The saturation field of the spin-(½, 5/2, ½) Heisenberg AB₂ chain

Each cell n ∈ ℤ has spins aₙ, bₙ and cₙ of lengths ½, 5/2 and ½ (ħ = 1), and

H = H₀ − h Sᶻ_total, with H₀ = Σₙ [aₙ·bₙ + aₙ·cₙ + bₙ·aₙ₊₁ + cₙ·aₙ₊₁].

Bracket h_sat, the least h at which the polarized state is a ground state.

Upper bounds are rounded up, after adding a tiny safety margin.

The polarized state has ⟨H₀⟩ = 2 × 5/4 + 2 × 1/4 = 3 per cell. A magnon (one spin lowered by a step) of momentum k costs an eigenvalue of h + T, where the Hermitian matrix T has

T_aa = −6, T_bb = −1, T_cc = −1, T_ab = 0.5√5 (1 + e^(−ik)), T_ac = 0.5 (1 + e^(−ik)), T_bc = 0.

With u = cos k, det(h + T) = (h − 1)(h² − 7h − 3u + 3). This is h(h − 7)(h − 1) at k = 0 and (h − 6)(h − 1)² at k = π. Over all k, the largest root in h occurs at k = 0. Below it a magnon lowers the energy, so h_sat ≥ h₁ = 7, where det(h + T) = −18(u − 1).

For each spin let ν = s − Sᶻ and β = S⁺/√(2s). Then, summing the quadratic form over sites, H = const + β†(h + T)β + V, with

V = Σₙ [ν(aₙ)ν(bₙ) + ν(aₙ)ν(cₙ) + ν(bₙ)ν(aₙ₊₁) + ν(cₙ)ν(aₙ₊₁) + (h − 1) ν(bₙ)(ν(bₙ) − 1)/5].

At h = 7, with |A|² = A†A, β†(h + T)β = Σₙ [(1/120) |5a⁺ₙ + 12b⁺ₙ + 5a⁺ₙ₊₁|² + (1/24) |a⁺ₙ + 12c⁺ₙ + a⁺ₙ₊₁|² + (1/4) |a⁺ₙ − a⁺ₙ₊₁|²]. Every part is nonnegative at h₁, so h_sat = h₁ exactly.

For comparison, H is the sum of the translates of

K = a₁·b₁ + a₁·c₁ + b₁·a₂ + c₁·a₂ − h[(1/2) (aᶻ₁ + aᶻ₂) + bᶻ₁ + cᶻ₁],

whose polarized state lies below all its states with 1, 2, 3 and 4 magnons beyond h ≈ 7.00000, 6.479, 3.139 and 2.055 respectively (no larger number needs more than the highest of these), so h_sat ≤ 7.00001.

With coupling g on cₙ·aₙ₊₁, the cluster c₁…b₃ confirms each h₁ as h_sat to 0.00001:

g | h₁ | reached at
−1 | 6 | k = 0
0.25 | (29 + √561)/8 ≈ 6.5857 | k = 0
0.5 | (15 + √141)/4 ≈ 6.7186 | k = 0
1.5 | (17 + √149)/4 ≈ 7.3016 | k = 0
2 | (9 + √39)/2 ≈ 7.6225 | k = 0
3 | 5 + √11 ≈ 8.3166 | k = 0